Torsional levels of 2-methoxypyrazine

Let φ be the N–C–O–C dihedral angle of 2-methoxypyrazine (SMILES COc1cnccn1). In cm⁻¹, on 2π-periodic functions,

H = −(d/dφ)F(d/dφ) + V, F = 1.19 − 0.03 cos φ + 0.08 cos 2φ,
V = 1658 − 771 cos φ − 847 cos 2φ + 61 cos 3φ − 84 cos 4φ − 17 cos 5φ.

V was fitted to MP2/def2-TZVP energies along a relaxed scan (rms error 8 cm⁻¹), and F to the inverse reduced moment of inertia; the rounded numbers define H. Let E₀ < E₁ < … be the levels whose states are even in φ. Bound the ground level E₀ and the spacings above it, and find what they prove about the shape of 2-methoxypyrazine. All claims are about this model, not about experiment.

Bounds, including derived ones, the tabulated min U and any figure marked "at least" or "at most", are rounded outwards (lower ones down, upper ones up). Percentages come from the printed numbers.

Between 0° and 180°, V peaks at 111° (2625.8). The well at 0° has V = 0.000 and V″ = 5379.00, so its harmonic quantum is √(2·1.24000·5379.00) = 115.499 and its harmonic ground level 57.750. The well at 180° has V = 1454.000 and V″ = 4085.00, so its harmonic quantum is √(2·1.30000·4085.00) = 103.058 and its harmonic ground level 1505.529.

For any S(φ), Barta's inequality with exp S gives E₀ ≥ min U, where U = V − (FS′)′ − FS′². A cosine series S makes U a polynomial in cos φ, whose minimum is checked by Sturm's theorem.

S = 43.8 cos φ gives U ≈ 554.90 − 706.24 cos φ + 216.42 cos 2φ + 51.87 cos 3φ − 45.63 cos 4φ − 17.00 cos 5φ, with the minima 54.31 at 0° and 56.00 at 60°.

S = 37.18112 cos φ + 2.20576 cos 2φ gives a U with the minima 57.04516 at 0°, 57.04519 at 10° and 1417 at 180°.

S = 47.039366 cos φ − 1.7435049 cos 2φ + 0.6600234 cos 3φ gives a U with the minima 57.046887 at 4° and 57.046888 at 14°.

cosines in S | best min U found | distance to the upper bound 57.046899, relative to the zero-point energy 57.0 | time
1 | 54.3 | 4.8% | 80 ms
2 | 57.0451 | 0.0032% | 100 ms
3 | 57.046886 | 2.3×10⁻⁵% | 200 ms

Excited levels need another argument. Keep cos mφ for m ≤ M. Within the omitted waves H ≥ 1.1m², and only the first 5 of them couple back, so a finite matrix bounds every level from below. That floor passes E₈ only from m ≈ √(1505/1.1) = 37.0. The upper ends are Ritz values, and the results after this table use M = 56. Rows that would repeat the one above are left out.

M | E₀ | E₈ | time
16 | [−15, 58] | [581, 1935] | 10 ms
24 | [57.0450, 57.0475] | [925, 1689] | 20 ms
32 | [57.046898, 57.046900] | [1278, 1505] | 30 ms
40 | [57.046898, 57.046899] | [1504.825039, 1504.825040] | 40 ms

In this table Barta's bound with 3 cosines is passed at M = 32. The lowest harmonic level, 57.750, is too high by at least 0.70.

With E₁ in [280.4376, 280.4377], the spacing E₁ − E₀ is 223.39 to 223.40. The same truncation works in the other sector, where the bounds are subtracted before rounding. Among sin mφ, the lowest level is 112.96 to 112.97 above E₀. E₀ is about 2568.8 below the lowest peak, at 111°.

Which levels belong to the well at 180°? A Ritz vector's residual, over the certified distance to the neighbouring levels, bounds the error in any probability (Davis–Kahan), here by 4×10⁻⁶. The weights from 111° to 180°, with its symmetric images, are:

level | energy | weight
E₀ | [57.046898, 57.046899] | ≤ 0.001
E₁ | [280.4376, 280.4377] | ≤ 0.001
E₂ | [493.6413, 493.6414] | ≤ 0.001
E₅ | [1072.4314, 1072.4315] | ≤ 0.001
E₆ | [1245.4846, 1245.4847] | ≤ 0.001
E₇ | [1408.9952, 1408.9953] | ≤ 0.001
E₈ | [1504.825039, 1504.825040] | ≥ 0.999

The omitted levels, E₃ to E₄, have weights of at most 0.001. So E₈ is the first of these levels to lie mostly in that range, and it is below the well's rim, 2625.8. That conformer of 2-methoxypyrazine is 1447.7 to 1447.8 cm⁻¹ above the ground level. Against the well at 0°, the minima alone would say 1454.00, and the harmonic levels 1447.78.

Gaps and ratios use the printed bounds unless stated. Intermediate decimals and uncertified values are each rounded from full precision, but the harmonic levels and the differences between wells use the printed ones.